A donor in a parabolic wire and a transverse magnetic field

The confinement has ω_x = 0.1 and ω_z = 0.1, and B = 0.25 lies along z. In effective atomic units and without spin, H = ½(p + A)² + 0.005x² + 0.005z² − 1/r, with A = (0, 0.25x, 0). Enclose E, the lowest level with even parity under (x, y) → (−x, −y) and even parity under z → −z, in the 3D continuum.

Bounds, including intermediate ones, are rounded outwards (lower ones down, upper ones up). Gaps and percentages come from the printed numbers.

Expanded, H = H₀ − 1/r with H₀ = ½p² + 0.03625x² + 0.005z² + 0.25x p_y. Its normal modes have Ω⁴ − 0.0725Ω² = 0, or Ω = 0 and 0.26926; Ω = 0.1 along z. So its spectrum in the sector starts at E₀ ≈ 0.1846.

By the diamagnetic inequality, 0.49(p + A)² − 1/r ≥ −0.5/0.98. The rest of H is at least 0.0145, so E ≥ −0.4958. Giving 0.065p² to the attraction puts its level n = 1 at −0.5/0.13. Then H₀ − 0.065p² has Ω⁴ − 0.063075Ω² = 0, or Ω = 0 and 0.25115; Ω = 0.093274 along z, so it's at least 0.1722. Together, E ≥ −3.6740. From above, the trial function e^(−λr) with nℓ, m = 1s, 0 has ⟨H⟩ = 0.5λ² − λ + 0.04125/λ², and λ = 1.1 gives E ≤ −0.4609.

To prove E ≥ ε, show that H − ε has no negative eigenvalue. For a share t of the kinetic energy, write H − ε = [t(p² + λ²)/2 − 1/r] + W. The bracket is diagonal in the Sturmians, which are Coulomb functions with the common exponent λ and ⟨1/r⟩ = 1. Its entries are tλn − 1, with n = radial nodes + ℓ + 1, so only the first few are negative. If W ≥ 0, then W ≥ WP(PWP)⁻¹PW for any projector P (Aronszajn), and with P on a few Sturmians that leaves a finite matrix. For one function φ, with w = ⟨s, Wφ⟩ on each Sturmian s, the determinant changes sign, so that one negative eigenvalue is lifted, if ⟨φ, Wφ⟩ + Σw²/(tλn − 1) < 0. Sturmians left out of a table have w = 0.

Take t = 0.13, λ = 5 and ε = −1.46. Then H₀ − 0.065p² has Ω⁴ − 0.063075Ω² = 0, or Ω = 0 and 0.25115; Ω = 0.093274 along z, so it's at least 0.17221. That is at least ε + tλ²/2 = 0.165, so W ≥ 0. For the single Sturmian φ with nℓ, m = 1s, 0,
  Wφ = [4.35/r − 11.04 + 0.03625x² + 0.005z² + 0.25x p_y]φ.
The table has each operator's element between s and φ at λ = 1. By scaling, w is their sum with the weights −11.04/5 = −2.208, 0.03625/5³ = 0.00029, 0.005/5³ = 0.00004 and 0.25/5 = 0.05, plus 4.35 for s = φ.
s (nℓ, m) | overlap | x² | z² | x p_y | w | tλn − 1 | w²/(tλn − 1)
1s, 0 | 1 | 1 | 1 | 0 | 2.142 | −0.35 | −13.11
2s, 0 | −√2/2 | −3√2/2 | −3√2/2 | 0 | 1.561 | 0.3 | 8.122
3s, 0 | 0 | √3 | √3 | 0 | 5.716e-4 | 0.95 | 3.4e-7
3d, 2 | 0 | 3/2 | 0 | 1/2 | 0.02544 | 0.95 | 6.8e-4
3d, 0 | 0 | −√6/2 | √6 | 0 | −2.572e-4 | 0.95 | 7.0e-8
3d, −2 | 0 | 3/2 | 0 | −1/2 | −0.02457 | 0.95 | 6.4e-4
4s, 0 | 0 | −1/2 | −1/2 | 0 | −1.650e-4 | 1.6 | 1.7e-8
4d, 2 | 0 | −√6/4 | 0 | 0 | −1.776e-4 | 1.6 | 2.0e-8
4d, 0 | 0 | 1/2 | −1 | 0 | 1.050e-4 | 1.6 | 6.9e-9
4d, −2 | 0 | −√6/4 | 0 | 0 | −1.776e-4 | 1.6 | 2.0e-8
The last column and ⟨φ, Wφ⟩ = 2.142 add up to −2.8 < 0. That lifts the bracket's only negative entry, so E ≥ −1.46.

Now P takes all Sturmians with n ≤ N. The upper bound is Rayleigh–Ritz's in the same shells, with its own λ, and both are checked in interval arithmetic.
N | functions | λ | t | lower | upper | gap/binding | seconds, given λ
1 | 1 | 5 | 0.13 | −1.46 | −0.460 | 1.5 | 0.01
2 | 2 | 3.5 | 0.134 | −0.81 | −0.462 | 0.53 | 0.01
3 | 6 | 3.5 | 0.12 | −0.58 | −0.475 | 0.16 | 0.01
5 | 19 | 1.5 | 0.134 | −0.4799 | −0.47618 | 0.0056 | 0.02
7 | 44 | 1.5 | 0.13 | −0.47640 | −0.476263 | 2.1e-4 | 0.02
10 | 110 | 2 | 0.13 | −0.4762735 | −0.47627021 | 5.0e-6 | 0.04
14 | 280 | 2 | 0.13 | −0.476270583 | −0.476270552 | 4.7e-8 | 0.2
With E₀ ≈ 0.1846291202, the binding energy obeys 0.660899672 ≤ E₀ − E ≤ 0.660899704, and relative gaps use its lower end. The earlier lower bounds fall short of the best upper one by 3.0% (diamagnetic inequality), 484% (shared kinetic energy) and 149% (one-function projection). For a host like InAs (mass 0.023, permittivity 15) the energy unit is 2.78 meV, so this level lies about 1.84 meV below E₀ at 0.138 T.

Perturbation theory from −1/2 adds 0.04125 at first order, and −0.006097 (ℓ = 0) and −0.01948 (ℓ = 2) at second order. Its total, −0.48433, is below the best lower bound by 1.2% of the binding energy.

Keeping only the lowest angular momenta, at N = 7 and the same λ, with t searched afresh:
max ℓ | its weight in ψ at N = 14 (uncertified) | lower | upper
0 | 0.9850 | none found | −0.462
2 | 0.0146 | −1.00 | −0.475
4 | 3.7e-4 | −0.47693 | −0.476239

The best Ritz function's moments (uncertified), with the first trial's in brackets, are ⟨1/r⟩ ≈ 1.04 (1.10), ⟨x²⟩ ≈ 0.850 (0.826), ⟨y²⟩ ≈ 0.880 (0.826), ⟨z²⟩ ≈ 0.895 (0.826) and ⟨L_z⟩ ≈ 0.00361 (0).

Varying a factor on the confining frequencies:
factor | E₀ | binding at least | at most
0.7 | 0.1648 | 0.64559 | 0.64560
1 | 0.1846 | 0.66089 | 0.66090
1.4 | 0.2133 | 0.68134 | 0.68139

The sector's lowest level of H + gz² is concave in g, and its slope is the mean ⟨z²⟩. So the chords between lower bounds at ±g and E ≤ −0.476270552 enclose that mean.
g | lower at g | lower at −g | mean ≥ | ≤
0.002 | −0.474497029 | −0.478077136 | 0.886 | 0.904
0.0001 | −0.476181147 | −0.476360101 | 0.8940 | 0.8955
0.00002 | −0.476252689 | −0.476288480 | 0.8931 | 0.8964